A quantum dot of six unit cubes in two layers

Layer 1:
A · ·
B C D

Layer 2:
· · ·
E · F

Layers are stacked along z, with x to the right and y up the page. Bound the lowest eigenvalue λ of the continuum −∇² in the union of A to F, with ψ = 0 on its surface. Which shared faces matter most to the lower bound?

Bounds are rounded outwards (lower ones down, upper ones up). Gaps and losses come from the printed bounds.

Enlarging the dot lowers λ, so the enclosing 3×2×2 box gives λ ≥ π²(1/9 + 1/4 + 1/4) ≥ 6.031. The ball of the same volume 6, with a radius just under 1.1273, lies lower too (Faber–Krahn), so λ ≥ π²/1.1273² ≥ 7.766. Along a wall-to-wall chord of length ℓ, the kinetic energy is at least π²/ℓ² per unit probability. Summed over the axis-parallel chords through a point, 1/ℓ² is 1/9 + 1/4 + 1/4 = 11/18 in B; 1/9 + 1/4 + 1 = 49/36 in D; 1/9 + 1 + 1 = 19/9 in C; 1/4 + 1 + 1 = 9/4 in A, E and F. So λ ≥ 11π²/18 ≥ 6.031.

A plane section, which costs at least its own lowest level (certified separately), can replace two of the chords. Each cube then pays for its section and for the chord normal to it.

normal | sections and their lower bounds | a cheapest cube | λ ≥
x | ABE 9.58; DF 12.33; C 19.73 | B: 9.58 + π²/9 | 10.67
y | BCDEF 8.98; A 19.73 | B: 8.98 + π²/4 | 11.44
z | ABCD 9.35; E, F 19.73 | B: 9.35 + π²/4 | 11.81

The inscribed 3×1×1 box BCD gives λ ≤ 19π²/9 ≤ 20.84. A better trial state mixes the normalized ground states of four boxes, each extended by zero: u₁ on BCD (3×1×1, level 20.84), u₂ on AB (1×2×1, level 22.21), u₃ on BE (1×1×2, level 22.21) and u₄ on DF (1×1×2, level 22.21). Where they overlap, (∫uᵢuⱼ, ∫∇uᵢ·∇uⱼ) is (0.214, 2.89) for u₁u₂, u₁u₃ and u₁u₄; (0.360, 5.34) for u₂u₃. These are rounded to the safe side, and ψ = 5u₁ + 3u₂ + 3u₃ + 2u₄ has ∫ψ² ≥ 70.6 and ∫|∇ψ|² ≤ 1336.94, so λ ≤ 18.94.

Hersch's method gives each shared face its own number p, and adds p∫ψ² over that face to the energy on one side and −p∫ψ² on the other, which changes nothing in total. Each cube then separates into intervals with these Robin coefficients at their ends (∞ at walls), and λ is at least the lowest cube's level. The table gives each interval's two coefficients and its ground state, with rounded constants and coordinates measured within the cube, and adds up the exact levels, each rounded down.

cube | x ends: ground state | y | z | level ≥
A | (∞, ∞): sin(πx) | (−2.1, ∞): sinh(2.03(1−y)) | (∞, ∞): sin(πz) | 9.86 − 4.12 + 9.86 = 15.60
B | (∞, 1.9): sin(2.27x) | (∞, 2.1): sin(2.31y) | (∞, 2.1): sin(2.31z) | 5.14 + 5.33 + 5.33 = 15.80
C | (−1.9, 0.8): cosh(1.93(1−x) + 0.44) | (∞, ∞): sin(πy) | (∞, ∞): sin(πz) | −3.74 + 9.86 + 9.86 = 15.98
D | (−0.8, ∞): sin(0.759(1−x)) | (∞, ∞): sin(πy) | (∞, 2.1): sin(2.31z) | 0.57 + 9.86 + 5.33 = 15.76
E | (∞, ∞): sin(πx) | (∞, ∞): sin(πy) | (−2.1, ∞): sinh(2.03(1−z)) | 9.86 + 9.86 − 4.12 = 15.60
F | (∞, ∞): sin(πx) | (∞, ∞): sin(πy) | (−2.1, ∞): sinh(2.03(1−z)) | 9.86 + 9.86 − 4.12 = 15.60

Hence λ ≥ 15.60, set by A, E and F, which beats the planes' 11.81. Subdividing tightens this. Each row below uses the optimal p on its grid for the lower bound, and Rayleigh–Ritz with piecewise triquadratic functions for the upper one. Graded parts grow as 1:3:5 from both ends.

parts per side | numbers p | functions | lower | upper | gap/upper | time
1 | 5 | 11 | 15.79 | 17.58 | 10% | 9 ms
2 equal | 92 | 207 | 16.13 | 17.25 | 6.5% | 30 ms
4 equal | 944 | 2303 | 16.55 | 17.09 | 3.2% | 0.1 s
4 graded | 944 | 2303 | 16.70 | 17.06 | 2.1% | 0.1 s
6 graded | 3420 | 8591 | 16.84 | 17.03 | 1.1% | 0.7 s

The undivided cubes give 15.79 with optimal p. Here one face at a time is held at p = 0, a plain Neumann cut, and the others are re-optimized.

face | size of its best p | λ ≥ | loss
A–B or B–E | 2.06 | 13.74 | 2.05
B–C | 1.95 | 13.77 | 2.02
D–F | 2.06 | 15.73 | 0.06
C–D | 0.78 | 15.76 | 0.03